A parabolic quantum dot with Dresselhaus coupling and an exchange field

An electron in the continuum plane has H = ½π² + ½r² + (1/3)(σ_xπ_x − σ_yπ_y) + σ_z, with π = p, Pauli matrices σ and ħ = m = e = 1. Enclose E, the lowest level with J = L_z − σ_z/2 = −1/2.

Bounds, including intermediate ones, are rounded outwards (lower ones down, upper ones up). Relative gaps and percentages come from the printed numbers.

With n₊ and n₋ circular quanta, L_z = n₊ − n₋ and the energy is 1 + n₊ + n₋ + σ_z. The coupling raises n₊ while turning ↓ to ↑, with the squared element (1/9)(n₊ + 1), and raises n₋ while turning ↑ to ↓, with (1/9)(n₋ + 1). The sector is a chain with energies aᵢ and bonds bᵢ from i to i + 1:
i | n₊, n₋, spin | aᵢ | bᵢ²
0 | 0, 0, ↑ | 2 | 1/9
1 | 0, 1, ↓ | 1 | 1/9
2 | 1, 1, ↑ | 4 | 2/9
3 | 1, 2, ↓ | 3 | 2/9
4 | 2, 2, ↑ | 6 | 1/3
5 | 2, 3, ↓ | 5 | 1/3
6 | 3, 3, ↑ | 8 | 4/9
7 | 3, 4, ↓ | 7 | 4/9

Read as a gauge field, the coupling costs 1/9, and the diamagnetic inequality gives H ≥ 1 − 1/9 − 1 = −1/9.

Cutting the chain gives upper bounds. For lower bounds, Cauchy–Schwarz trades each bond b of the tail for shifts −w and −b²/w of its two sites. If the tail then stays above ε, there are at most as many levels below ε as negative pivots dᵢ = aᵢ − ε − bᵢ²/dᵢ₊₁.

Keep 3 sites, with w alternating between 0.11 and 0.056 from b₂ on. Site 3 becomes 3 − 0.056 − (2/9)/0.11 ≥ 0.9237, and site 4 becomes 6 − 0.11 − (2/9)/0.056 ≥ 1.9217. Every two sites these rise by 0.99 and 0.016. At ε = 0.8653:
  d₂ = 3.1347 − 0.11 ≈ 3.0247
  d₁ = 0.1347 − (1/9)/3.0247 ≈ 0.0979654
  d₀ = 1.1347 − (1/9)/0.0979654 ≈ 0.00051
With no negative pivots, E ≥ 0.8653. The plain cut at ε = 0.8666 has
  d₂ = 3.1334
  d₁ = 0.1334 − (1/9)/3.1334 ≈ 0.09794
  d₀ = 1.1334 − (1/9)/0.09794 ≈ −0.0011
With one negative pivot, E ≤ 0.8666.

Keep 6 sites, with w alternating between 0.056 and 0.074 from b₅ on. Site 6 becomes 8 − 0.074 − (1/3)/0.056 ≥ 1.9736190476, and site 7 becomes 7 − 0.056 − (4/9)/0.074 ≥ 0.9379939939. Every two sites these rise by 0.016 and 0.50. At ε = 0.8653812366:
  d₅ = 4.1346187634 − 0.056 ≈ 4.0786188
  d₄ = 5.1346187634 − (1/3)/4.0786188 ≈ 5.05289175
  d₃ = 2.1346187634 − (2/9)/5.05289175 ≈ 2.0906395465
  d₂ = 3.1346187634 − (2/9)/2.0906395465 ≈ 3.028324867547
  d₁ = 0.1346187634 − (1/9)/3.028324867547 ≈ 0.0979281453287
  d₀ = 1.1346187634 − (1/9)/0.0979281453287 ≈ 0.00000000045
With no negative pivots, E ≥ 0.8653812366. The plain cut at ε = 0.8653812421 has
  d₅ = 4.1346187579
  d₄ = 5.1346187579 − (1/3)/4.1346188 ≈ 5.05399867
  d₃ = 2.1346187579 − (2/9)/5.05399867 ≈ 2.090649173
  d₂ = 3.1346187579 − (2/9)/2.090649173 ≈ 3.0283253515
  d₁ = 0.1346187579 − (1/9)/3.0283253515 ≈ 0.097928145692
  d₀ = 1.1346187579 − (1/9)/0.097928145692 ≈ −0.00000000084
With one negative pivot, E ≤ 0.8653812421.

In exact arithmetic, with gaps relative to the oscillator energy 1:
sites | first w | lower | upper | relative gap | seconds
1 | 1.2 | 0.7 | 2.1 | 1.4 | 0.03
2 | 0.056 | 0.847 | 0.900 | 0.053 | 0.03
3 | 0.11 | 0.8653 | 0.8666 | 0.0013 | 0.03
4 | 0.056 | 0.865374 | 0.865406 | 3.2e-5 | 0.04
5 | 0.082 | 0.86538123 | 0.86538163 | 4.0e-7 | 0.04
6 | 0.056 | 0.8653812366 | 0.8653812421 | 5.5e-9 | 0.04

The eigenstate's weights on sites 0 to 5 are about 0.0785, 0.9099, 0.0110, 5.6e-4, 4.9e-6 and 9.7e-8 (uncertified). They give ⟨σ_z⟩ ≈ −0.821. Second-order perturbation theory from site 1 gives 1 − (1/9)/1 − (1/9)/3 ≈ 0.8519, which is below the best lower bound by 1.3% of 1.

The lowest level at six values of J:
J | without the coupling | lower | upper
3/2 | 1 | 0.92637 | 0.92638
1/2 | 0 | −0.03727 | −0.03726
−1/2 | 1 | 0.86538 | 0.86539
−3/2 | 2 | 1.78139 | 1.78140
−5/2 | 3 | 2.70642 | 2.70643
−7/2 | 4 | 3.63807 | 3.63808
Of these, J = 1/2 is the lowest. Any other J has n₊ ≥ 2 or n₋ ≥ 4, so its quanta carry at least 2. Completing squares with a share 0.25 of that energy absorbs the coupling, and leaves at least 1 + 0.75·2 + min(−1 − (1/9)/0.25, 1 − (1/9)/0.25) ≥ 1.055, so J = 1/2 is the ground state.